Deep tunnelling of CD₃ in methyl hydroperoxide

The CD₃ group of methyl hydroperoxide (SMILES COO), with the dihedral C–O–O–H near 125°, turns about its C–O bond. In cm⁻¹, on 2π-periodic functions,

H = −3.9 d²/dφ² + V, V = 1149(1 − cos 3φ)/2 + 10(1 − cos 6φ)/2.

V was fitted to MP2/def2-TZVPP energies along a relaxed scan, and F = 3.9 comes from the reduced moment of inertia; the rounded numbers define H.

The ground state, of energy E₀, has period 2π/3. The lowest level whose state gains a phase exp(2πi/3) over that angle lies higher by δ. Bound δ without subtracting two energies. All claims are about this model, not about experiment.

Bounds on E₀, δ and the integrals M and R are rounded outwards (lower ones down, upper ones up), but the tabulated q± and ψ± to the nearest. Ratios, percentages and bounds on δ come from the printed numbers.

Put θ = 3φ, let ψ be the ground state, and write M = ∫ψ² dθ and R = ∫ψ⁻² dθ over one period. Write the other state as fψ, with f(θ + 2π) = exp(2πi/3)f(θ). Then δ = min 35.1∫ψ²|f′|²/∫ψ²|f|². Over any period f changes by √3|f|, so by Cauchy–Schwarz 3|f|² ≤ R∫ψ²|f′|², and δ ≥ 105.3/(MR). Since 4·10 < 1149, V rises all the way from θ = 0 to π, and ψ falls. Now try f = 1 + (exp(2πi/3) − 1)t, with t(θ) = R⁻¹∫₀^θ ψ⁻². It has |f|² = 1 − 3t(1 − t), and ψ²t ≤ θ/R up to π, so ∫ψ²|f|² ≥ M − 3π²/R and δ ≤ 105.3/(MR − 3π²).

A rough E₀ is enough. With c = cos θ, exp(2.78c) has local energy 313.2332 − 476.922c + 261.2668c² ≥ 95.5, which is Barta's lower bound. The state cos^10(θ/2) has ⟨c⟩ = 10/11 and energy 35.1·10²/76 + 1149/22 + 10·21/(11·12) ≈ 46.18 + 52.23 + 1.59. So 95.5 ≤ E₀ ≤ 100.1.

Start at the barrier top with ψ = 1, ψ′ = 0, and follow ψ″ = qψ, q = (V − E₀)/35.1, into the well. By Sturm's comparison a larger q makes ψ larger. On 8 steps of 22.5°, use q₊ = (max V − 95.5)/35.1 or q₋ = (min V − 100.1)/35.1, with values of ψ± at each step's end:

θ | V | q₋ | q₊ | ψ₋ | ψ₊
180° to 157.5° | 1149.0 to 1106.7 | 28.68 | 30.01 | 4.16 | 4.36
157.5° to 135° | 1106.7 to 985.7 | 25.23 | 28.81 | 30.4 | 35.7
135° to 112.5° | 985.7 to 802.9 | 20.02 | 25.36 | 187 | 267
112.5° to 90° | 802.9 to 584.5 | 13.80 | 20.15 | 882 | 1650
90° to 67.5° | 584.5 to 363.2 | 7.495 | 13.93 | 3010 | 7830
67.5° to 45° | 363.2 to 173.3 | 2.085 | 7.626 | 7040 | 26900
45° to 22.5° | 173.3 to 45.2 | −1.564 | 2.216 | 10900 | 63600
22.5° to 0° | 45.2 to 0.0 | −2.852 | −1.433 | held | 100000

The first entries are cosh(5.355π/8) and cosh(5.479π/8). ψ₋ is held constant from the step on which it would turn down, since the true ψ keeps rising. Integrating exactly, M ≤ 2∫ψ₊² ≤ 7.42×10⁹ and R ≤ 2∫ψ₋⁻² ≤ 0.3739, which already proves δ ≥ 3.79×10⁻⁸ cm⁻¹. The table refines the steps, and its starred rows use 99.687 ≤ E₀ ≤ 99.688, from 13 plane waves and a Schur complement.

steps | M | R | δ | upper/lower | time
8 | [1.84×10⁸, 7.42×10⁹] | [0.3651, 0.3739] | [3.79×10⁻⁸, 1.57×10⁻⁶] | 41 | 2 ms
20 | [5.94×10⁸, 2.75×10⁹] | [0.3654, 0.3680] | [1.04×10⁻⁷, 4.86×10⁻⁷] | 4.7 | 2 ms
100 | [1.06×10⁹, 1.58×10⁹] | [0.3657, 0.3669] | [1.81×10⁻⁷, 2.72×10⁻⁷] | 1.50 | 8 ms
500 | [1.19×10⁹, 1.41×10⁹] | [0.36584, 0.36672] | [2.03×10⁻⁷, 2.42×10⁻⁷] | 1.19 | 40 ms
2500 | [1.22×10⁹, 1.38×10⁹] | [0.36586, 0.36669] | [2.08×10⁻⁷, 2.36×10⁻⁷] | 1.13 | 200 ms
2500* | [1.234×10⁹, 1.249×10⁹] | [0.366605, 0.366617] | [2.299×10⁻⁷, 2.328×10⁻⁷] | 1.013 | 200 ms
20000* | [1.2403×10⁹, 1.2422×10⁹] | [0.3666102, 0.3666119] | [2.3122×10⁻⁷, 2.3158×10⁻⁷] | 1.0016 | 1.5 s

At 2500 steps the rough E₀ accounts for 89% of ln(upper/lower). In the end E₀ is known to 0.001 cm⁻¹ and δ to 3.6×10⁻¹⁰, or 0.16% of itself; subtraction would need both levels to 13 digits (uncertified, it gives 2.3140×10⁻⁷). Half a tunnelling period of the CD₃ group in methyl hydroperoxide is about 7.2×10⁻⁵ s. Mathieu's deep-well formula 210.6·√(2/π)·s^(3/4)·exp(−4√s), with s = 1149/35.1 ≈ 32.7350 and the term 10(1 − cos 6φ)/2 ignored, gives 2.65×10⁻⁷, or 1.15 times the lower bound.

Gaps and ratios use the printed bounds unless stated. Intermediate decimals and uncertified values are each rounded from full precision. The final bounds are the row with 20000 steps, and the worked staircase is the first row.